28 free fermions in an undecomino

· A · · ·
B C D E ·
F G H I J
K · · · ·

A to K are unit squares. Spinless fermions fill the lowest 28 levels λₙ of the continuum −∇² in their union, which has hard walls. Bound each level and the total energy. How evenly do they spread?

Bounds are rounded outwards (lower ones down, upper ones up). Gaps and percentages come from the printed bounds.

With area 11, the Li–Yau bound on the sum is 2π×28²/11 ≥ 447.8. Cutting the region into rectangles, and freeing each side that isn't entirely wall, lowers every level. A rectangle's levels are π² times the sum of (half-waves/length)² along x and y:

piece | size | hard on | levels/π²
A | 1×1 | left, right, top | 1 + (1/2)² = 5/4; 1 + (3/2)² = 13/4; too high: 2² + (1/2)² = 17/4
BCFG | 2×2 | left | (1/4)² + 0 = 1/16; (1/4)² + (1/2)² = 5/16; (3/4)² + 0 = 9/16; (3/4)² + (1/2)² = 13/16; (1/4)² + 1 = 17/16; (3/4)² + 1 = 25/16; (5/4)² + 0 = 25/16; (5/4)² + (1/2)² = 29/16; (1/4)² + (3/2)² = 37/16; (5/4)² + 1 = 41/16; (3/4)² + (3/2)² = 45/16; (7/4)² + 0 = 49/16; too high: (7/4)² + (1/2)² = 53/16
DEHI | 2×2 | bottom, top | 0 + (1/2)² = 1/4; (1/2)² + (1/2)² = 1/2; 0 + 1 = 1; (1/2)² + 1 = 5/4; 1 + (1/2)² = 5/4; 1 + 1 = 2; 0 + (3/2)² = 9/4; (1/2)² + (3/2)² = 5/2; (3/2)² + (1/2)² = 5/2; 1 + (3/2)² = 13/4; (3/2)² + 1 = 13/4; too high: 0 + 2² = 4
J | 1×1 | right, bottom, top | (1/2)² + 1 = 5/4; (3/2)² + 1 = 13/4; too high: (1/2)² + 2² = 17/4
K | 1×1 | left, right, bottom | 1 + (1/2)² = 5/4; 1 + (3/2)² = 13/4; too high: 2² + (1/2)² = 17/4

Hard partitions raise every level:

piece | size | levels/π²
A, J, K | 1×1 | 1 + 1 = 2; 1 + 2² = 5; 2² + 1 = 5; too high: 2² + 2² = 8
BCDEFGHI | 4×2 | (1/4)² + (1/2)² = 5/16; (1/2)² + (1/2)² = 1/2; (3/4)² + (1/2)² = 13/16; (1/4)² + 1 = 17/16; (1/2)² + 1 = 5/4; 1 + (1/2)² = 5/4; (3/4)² + 1 = 25/16; (5/4)² + (1/2)² = 29/16; 1 + 1 = 2; (1/4)² + (3/2)² = 37/16; (1/2)² + (3/2)² = 5/2; (3/2)² + (1/2)² = 5/2; (5/4)² + 1 = 41/16; (3/4)² + (3/2)² = 45/16; 1 + (3/2)² = 13/4; (3/2)² + 1 = 13/4; (7/4)² + (1/2)² = 53/16; (5/4)² + (3/2)² = 61/16; (1/4)² + 2² = 65/16; (7/4)² + 1 = 65/16; (1/2)² + 2² = 17/4; 2² + (1/2)² = 17/4; (3/2)² + (3/2)² = 9/2; (3/4)² + 2² = 73/16; 1 + 2² = 5; 2² + 1 = 5; too high: (7/4)² + (3/2)² = 85/16

Crouzeix–Raviart levels μₙ on triangles of diameter at most h give 1/λₙ ≤ 1/μₙ + (0.1893h)² (Liu). This proves λ₃₄ ≥ 48.4, which lets the Lehmann–Goerisch method turn 33 piecewise polynomial Ritz functions into lower bounds. Level by level, there are four lower bounds and two upper ones:

n | ≥ cut | ≥ enclosing 5×4 box | ≥ Liu | ≥ Lehmann | ≤ Ritz | ≤ partitioned
1 | 0.61 | 1.01 | 2.82 | 2.8388 | 2.8390 | 3.09
2 | 2.46 | 2.19 | 4.59 | 4.6101 | 4.6102 | 4.94
3 | 3.08 | 2.86 | 7.30 | 7.3498 | 7.3499 | 8.02
4 | 4.93 | 4.04 | 8.76 | 8.8501 | 8.8503 | 10.49
5 | 5.55 | 4.16 | 10.47 | 10.5451 | 10.5452 | 12.34
6 | 8.01 | 5.94 | 11.77 | 11.8667 | 11.8668 | 12.34
7 | 9.86 | 6.02 | 12.34 | 12.4282 | 12.4283 | 15.43
8 | 10.48 | 6.93 | 13.70 | 13.7949 | 13.7950 | 17.89
9 | 12.33 | 7.13 | 15.79 | 15.8967 | 15.8968 | 19.74
10 | 12.33 | 8.78 | 16.17 | 16.2763 | 16.2764 | 19.74
11 | 12.33 | 9.10 | 17.90 | 18.0543 | 18.0544 | 19.74
12 | 12.33 | 10.26 | 19.60 | 19.7392 | 19.7393 | 19.74
13 | 12.33 | 10.48 | 21.59 | 21.8374 | 21.8375 | 22.83
14 | 15.42 | 11.44 | 23.05 | 23.3283 | 23.3284 | 24.68
15 | 15.42 | 11.86 | 23.54 | 23.7889 | 23.7890 | 24.68
16 | 17.88 | 12.33 | 24.28 | 24.5525 | 24.5527 | 25.30
17 | 19.73 | 13.42 | 25.42 | 25.7015 | 25.7018 | 27.76
18 | 22.20 | 14.82 | 28.10 | 28.4187 | 28.4190 | 32.08
19 | 22.82 | 15.42 | 29.26 | 29.6635 | 29.6639 | 32.08
20 | 24.67 | 15.81 | 31.27 | 31.7323 | 31.7329 | 32.70
21 | 24.67 | 16.18 | 32.69 | 33.1804 | 33.1811 | 37.63
22 | 25.29 | 16.67 | 32.96 | 33.4212 | 33.4220 | 40.10
23 | 27.75 | 17.00 | 35.19 | 35.7566 | 35.7579 | 40.10
24 | 30.22 | 18.97 | 36.59 | 37.2023 | 37.2046 | 41.95
25 | 32.07 | 19.73 | 38.79 | 39.4435 | 39.4471 | 41.95
26 | 32.07 | 19.76 | 39.03 | 39.8406 | 39.8435 | 44.42
27 | 32.07 | 19.96 | 40.52 | 41.3114 | 41.3156 | 45.04
28 | 32.07 | 21.73 | 41.42 | 42.2416 | 42.2478 | 49.35

Below, bracketing sums the cut and partitioned columns, and the finer Liu row and the last row sum theirs. The other rows are separate runs. Rows with a polynomial degree use Lehmann–Goerisch and Ritz, on meshes that are plain or graded towards the re-entrant corners. Liu's totals are compared with the last upper bound.

method | size | total ≥ | total ≤ | gap/upper | time
bracketing | 5 and 4 pieces | 480 | 727 | 34% | –
Liu, h = 0.35 | 492 edges | 544.1 | – | 17% | 70 ms
Liu, h = 0.088 | 8304 edges | 644.9 | – | 1.3% | 1.5 s
degree 2 | 141 functions | no bound, as Ritz value 33 is 52.92 | 697.5 | – | 20 ms
degree 3 | 343 functions | 613 | 658 | 6.8% | 60 ms
degree 3, graded | 751 functions | 633 | 657 | 3.7% | 0.1 s
degree 5, graded | 3331 functions | 653.670 | 653.697 | 0.0041% | 0.5 s

A uniform gas would have 2.55 particles per unit area. The trial determinant has these densities, uncertified:

   · 1.76    ·    ·    ·
2.47 3.26 2.95 2.44    ·
2.89 2.90 2.94 2.86 1.76
1.77    ·    ·    ·    ·